Stretching zero-point energy of 3-methylisothiazole

Consider the 5 bonds to hydrogen of 3-methylisothiazole (SMILES Cc1ccsn1), leaving out all other motion: 1 is C–H (1.099 Å, a = 1.93 Å⁻¹); 2 and 3 are C–H (1.101 Å, a = 1.94 Å⁻¹); 4 is C–H (1.090 Å, a = 1.9 Å⁻¹); 5 is C–H (1.091 Å, a = 1.91 Å⁻¹). With Δrᵢ a bond's extension and aᵢ its Morse parameter, let xᵢ = aᵢΔrᵢ ∈ ℝ, pᵢ = −i∂/∂xᵢ and yᵢ = 1 − exp(−xᵢ). Wilson's kinetic matrix and B3LYP/def2-SVP force constants, rounded and without couplings under 0.4%, give symmetric matrices g and f. In cm⁻¹, H = p·gp + y·fy, with

p·gp = 67.5p₁² + 68.2(p₂² + p₃²) + 65.5p₄² + 66.1p₅² − 3.3(p₁p₂ + p₁p₃) − 3.1p₂p₃,
y·fy = 36300y₁² + 35400(y₂² + y₃²) + 40200y₄² + 39300y₅² + 410y₂y₃.

Bound its lowest eigenvalue E. All claims are about this model, not about experiment.

Bounds, including any figure marked "at least", are rounded outwards (lower ones down, upper ones up); within lower bounds, ε and d·η/2 are rounded up, and the bonds' energies down, while the full N is shrunk slightly. The percentages below come from the printed numbers.

Uncoupled, each bond would be a Morse oscillator with energy √(gᵢᵢfᵢᵢ) − gᵢᵢ/4, in all 1548.4524 + 2·1536.7454 + 1606.3080 + 1595.2225 = 7823.4737. Since |2gᵢⱼpᵢpⱼ| ≤ ε(gᵢᵢpᵢ² + gⱼⱼpⱼ²) for ε = |gᵢⱼ|/√(gᵢᵢgⱼⱼ), and likewise for f, paying for the cross terms leaves the shares (0.95, 0.952, 0.952, 1, 1) of the gᵢᵢ and (1, 0.994, 0.994, 1, 1) of the fᵢᵢ. So E ≥ 1509.66 + 2·1495.25 + 1606.3 + 1595.22 = 7701.68, and with one quantum in bond 2 the next level is at least 10594.81.

Completing a square with any vector field F(x) gives p·gp ≥ div F − F·g⁻¹F. Take F = N(y − η) for a matrix N with diagonal d, so that div F = Σdᵢ(1 − yᵢ), and put η = f⁻¹d/2. What remains is a quadratic form, and

E ≥ tr N − d·η/2 whenever f − Nᵀg⁻¹N ⪰ 0.

For N = diag(1526.9, 1521.1, 1521.1, 1622.6, 1611.7) that matrix has the pivots 1720, 1010, 3.18, 4.11, 2.32, and E ≥ 7803.4 − 81.45. The choice N = √(gf) makes the matrix vanish. Its trace is half the sum of the harmonic frequencies 3045.9, 3133.6, 3164.8, 3223.5, 3245.4, which before their rounding is at least 7906.5626. It has d = (1565.09, 1553.52, 1553.52, 1622.68, 1611.75) and η = (0.0216, 0.0218, 0.0218, 0.0202, 0.0205), whose unrounded values give d·η/2 ≤ 83.6616. A rounded version that passes the test exactly is N = [1565.09, −18.92, −18.92, 0, 0; −19.29, 1553.51, −13.28, 0, 0; −19.29, −13.28, 1553.51, 0, 0; 0, 0, 0, 1622.68, 0; 0, 0, 0, 0, 1611.74], which gives 7822.869.

From above, take the product of exp(−bᵢ(1 − mᵢ)xᵢ + bᵢyᵢ), with b = (23.19, 22.78, 22.78, 24.77, 24.38) and means ⟨y⟩ = m = (0.0216, 0.0218, 0.0218, 0.0202, 0.0205). Its energy is 3869.556 (kinetic) + 3870.417 (variances) + 83.697 (m·fm). Ritz's method multiplies it by polynomials in y. Each distance below is to the best opposite bound, 7822.906806 or 7822.906808, relative to the anharmonic correction 83.6616.

method | bound | distance | time
N diagonal | ≥ 7721.95 | 121% | 20 ms
N on bonds that meet (11 entries) | ≥ 7822.9010 | 0.0069% | 20 ms
N full (25 entries) | ≥ 7822.9010 | 0.0069% | 8 ms
degree 0 (1 function) | ≤ 7823.68 | 0.92% | 30 ms
degree 2 (21 functions) | ≤ 7822.919 | 0.015% | 30 ms
degree 4 (126 functions) | ≤ 7822.906824 | 2.2×10⁻⁵% | 40 ms
degree 6 (462 functions) | ≤ 7822.906808 | 2.4×10⁻⁶% | 40 ms

Temple's inequality, with the variance 0.001096 at degree 6 and the next level's bound 10594.81, gives E ≥ 7822.906806. That beats the full N. So 7822.906806 ≤ E ≤ 7822.906808 for 3-methylisothiazole, and the uncoupled value is too high by at least 0.56.

Forcing some entries of N to zero, and maximizing its trace again, shows what the 5 kinds of pair with the largest |NᵢⱼNⱼᵢ| are worth; the loss is the fall in the lower bound. Couplings are relative to the geometric mean of the diagonal, and the correlation of the y's is the Ritz state's.

pairs | bonds | in g | in f | correlation | loss
(1,2) (1,3) | C–H, C–H | −0.024 | 0 | −0.012 | 53
(2,3) | C–H, C–H | −0.023 | 0.006 | −0.014 | 26
(1,4) | C–H, C–H | 0 | 0 | 0.000 | <0.3
(1,5) | C–H, C–H | 0 | 0 | 0.000 | <0.3
(2,4) (3,4) | C–H, C–H | 0 | 0 | 0.000 | <0.3

For other masses, recalculate the full N, and the Ritz value at degree 6 with b and m adapted to the new g. A deuteron on bond 1 makes g₁₁ = 36.37 and 7414.1029 ≤ E ≤ 7414.1099. A deuteron on bond 2 makes g₂₂ = 36.75 and 7417.2453 ≤ E ≤ 7417.2522. A deuteron on bond 4 makes g₄₄ = 35.33 and 7399.5097 ≤ E ≤ 7399.5155. A deuteron on bond 5 makes g₅₅ = 35.61 and 7401.7692 ≤ E ≤ 7401.7751. In this model deuterium therefore prefers bond 4 (C–H), by at least 2.2 cm⁻¹.

Gaps and ratios use the printed bounds unless stated. Intermediate decimals and uncertified values are each rounded from full precision. The final lower bound is from Temple's inequality. The rounded N that is printed proves less.